Bounds on the spin states of a linear bridge between formally t₂g² and t₂g³ ions

The cluster has eight orbitals and nine electrons, with model parameters in eV:
- ions A and B: orbitals xz, yz and xy at ε = −2, with xz and yz raised by 0.5; U = 3, J = 0.5
- ligand L: orbitals x and y at ε = 0; no interaction
Each atom has Σ εᵢnᵢ + U Σ nᵢ↑nᵢ↓, plus Kanamori's (U − 5J/2)nᵢnⱼ − 2J Sᵢ·Sⱼ + J(c†ᵢ↑c†ᵢ↓cⱼ↓cⱼ↑ + h.c.) for each pair of its orbitals. The hopping −t Σσ (c†ᵢσ cⱼσ + h.c.) has t = 0.7 for A(xz)–L(x), A(yz)–L(y), B(xz)–L(x) and B(yz)–L(y).

E(S) is this finite model's lowest energy with total spin S, measured from −2.5 eV, the rounded minimum without hopping. Which spin is lowest, and how much of the Hilbert space does a proof need?

Bounds are rounded outwards (lower ones down, upper ones up, after a tiny safety margin that can shift even round values). Differences and percentages come from the printed numbers.

Write n(s) for an atom with n electrons and spin s. The atomic multiplets used below are
- A and B: 2(1) at −2; 2(0) at −1; 3(3/2) at −0.5; 3(1/2) at 1 and 2; 4(1) at 5
- L: 0 for any filling

Sort the states of spin S into classes by the multiplet on each atom, merging classes that differ by a symmetry of the bond pattern. If a state's parts have lengths xₖ, then ⟨H⟩ ≥ Σ fₖxₖ² − 2Σ τₖₗxₖxₗ, where fₖ is class k's atomic energy and τₖₗ, for l < k, is the norm of the hopping between two classes. So this comparison matrix's lowest eigenvalue bounds E(S) from below. H also conserves the parity of the electron count in each of {A(xz), L(x), B(xz)}, {A(yz), L(y), B(yz)}, A(xy) and B(xy), so each parity sector can have its own matrix, and E(S) is at least the least of their bounds. Numerically a lowest state lies in (even, odd, odd, odd) for S = 1/2 and 3/2 and (odd, even, odd, odd) for S = 5/2. There the matrix has 41 classes for S = 1/2, 34 classes for S = 3/2 and 13 classes for S = 5/2, of which the table lists the main ones.

class | A L B | f | τ to earlier rows, S = 1/2 | τ to earlier rows, S = 3/2 | τ to earlier rows, S = 5/2 | x² at the bound, S = 5/2 | true weight
1 | 3(3/2) 4(0) 2(1) | 0 | – | – | – | 0.690 | 0.725
2 | 3(3/2) 4(0) 2(0) | 1 | no such state | – | no such state | – | –
3 | 3(1/2) 4(0) 2(1) | 1.5 | – | – | no such state | – | –
4 | 3(3/2) 3(1/2) 3(3/2) | 1.5 | 0.904 to 1 | 0.990 to 1 | 1.07 to 1 | 0.203 | 0.194
5 | 3(1/2) 4(0) 2(1) | 2.5 | – | – | no such state | – | –
6 | 3(3/2) 3(1/2) 3(1/2) | 3 | 0.756 to 1, 0.808 to 3 | 0.756 to 1, 1.11 to 2, 0.808 to 3 | 0.756 to 1 | 0.042 | 0.035
7 | 3(3/2) 3(1/2) 3(1/2) | 4 | 0.495 to 1, 0.808 to 5 | 0.495 to 1, 0.495 to 2, 0.808 to 5 | 0.495 to 1 | 0.012 | 0.009
8 | 3(1/2) 3(1/2) 3(1/2) | 4.5 | 0.904 to 3 | 1.03 to 3 | no such state | – | –
9 | 3(1/2) 3(1/2) 3(1/2) | 5.5 | 0.495 to 3, 0.756 to 5 | 0.495 to 3, 0.756 to 5 | no such state | – | –
10 | 4(1) 3(1/2) 2(1) | 5.5 | 0.990 to 1, 0.857 to 3, 0.857 to 5 | 0.990 to 1, 0.857 to 3, 0.857 to 5 | 0.990 to 1 | 0.026 | 0.022
11 | 4(1) 2(0) 3(3/2) | 7 | 1.11 to 4, 0.700 to 6, 0.606 to 7, 0.700 to 10 | 1.21 to 4, 0.700 to 6, 0.606 to 7, 0.700 to 10 | 1.31 to 4, 0.700 to 6, 0.606 to 7, 0.700 to 10 | 0.014 | 0.010
12 | 4(1) 2(1) 3(3/2) | 7 | 0.857 to 4, 0.756 to 6, 0.495 to 7, 1.14 to 10 | 0.904 to 4, 0.926 to 6, 0.606 to 7, 1.14 to 10 | 0.948 to 4, 0.756 to 6, 0.495 to 7, 0.904 to 10 | 0.010 | 0.004
13 | 4(1) 2(0) 3(1/2) | 8.5 | 0.990 to 6, 0.857 to 8, 0.606 to 9, 0.926 to 10 | 0.990 to 6, 0.990 to 8, 0.606 to 9, 0.926 to 10 | no such state | – | –
14 | 4(1) 2(1) 3(1/2) | 8.5 | 0.404 to 6, 1.21 to 8, 0.606 to 9, 0.700 to 10 | 0.700 to 6, 1.03 to 8, 0.495 to 9, 0.700 to 10 | 0.700 to 6, 0.700 to 10 | 0.0008 | 0.0005
the rest | … | … | … | … | … | 0.002 | 0.0008

With their entries unrounded, the whole matrices' lowest eigenvalues are at least −1.035, −1.224 and −1.024. Next, keep all states below a cut in f. Alone they give an upper bound. Keeping their coupling to the rest, whose own block is replaced by floors from its comparison matrix, gives a lower bound. For S = 5/2 the cuts keep 6, 18, 70, 168 and 216 of 216 states. The last row is a verified diagonalization, and the others took 68 s in all.

method | E(1/2) | E(3/2) | E(5/2)
classes by charge alone | ≥ −1.465 | ≥ −1.437 | ≥ −1.108
classes by multiplet | ≥ −1.038 | ≥ −1.231 | ≥ −1.024
classes by multiplet and parity | ≥ −1.035 | ≥ −1.224 | ≥ −1.024
cut at 1 eV | [−1.035, 0.001] | [−1.224, 0.001] | [−1.024, 0.001]
cut at 3 eV | [−1.035, −0.424] | [−1.156, −0.491] | [−1.024, −0.556]
cut at 6 eV | [−0.914, −0.743] | [−0.958, −0.795] | [−0.970, −0.842]
cut at 10 eV | [−0.842, −0.834] | [−0.900, −0.893] | [−0.948, −0.943]
cut at 16 eV | [−0.840, −0.839] | [−0.899, −0.898] | [−0.948, −0.947]
all states | [−0.8395, −0.8394] | [−0.8983, −0.8982] | [−0.9480, −0.9479]

For S = 5/2 the multiplet bound in the sector shown misses the last row's upper end by 0.0761 eV, or 8.0% of |E(5/2)|, which measures the gain from hopping. Making the true state's couplings between classes all negative changes nothing, so the slack comes from its parts not attaining the norms and floors. The ground state is a sextet, as the same diagonalization puts the spins not shown at or above 1.32 eV, and the quartet is 49.6 to 49.8 meV higher. Given its upper bound, the rows down to the cut at 10 eV already exclude the other spins shown. Comparing the bounds by multiplet and parity with each other would wrongly favour S = 3/2. Successive intervals from S = 1/2 are in the ratio 1 : 0.85, where a Heisenberg coupling gives 1 : 5/3 and pure double exchange gives equal ones.

With every hopping scaled, the bound by multiplet and parity and a numerical eigenvector give these brackets.

factor | E(1/2) | E(3/2) | E(5/2) | width/|E(5/2)|
0.25 | [−0.06092, −0.06003] | [−0.0681, −0.0664] | [−0.07342, −0.07284] | 0.80%
0.5 | [−0.245, −0.231] | [−0.279, −0.253] | [−0.2828, −0.2751] | 2.8%
1.5 | [−2.575, −1.722] | [−2.901, −1.801] | [−2.084, −1.845] | 13%
2 | [−4.731, −2.831] | [−5.022, −2.914] | [−3.370, −2.885] | 17%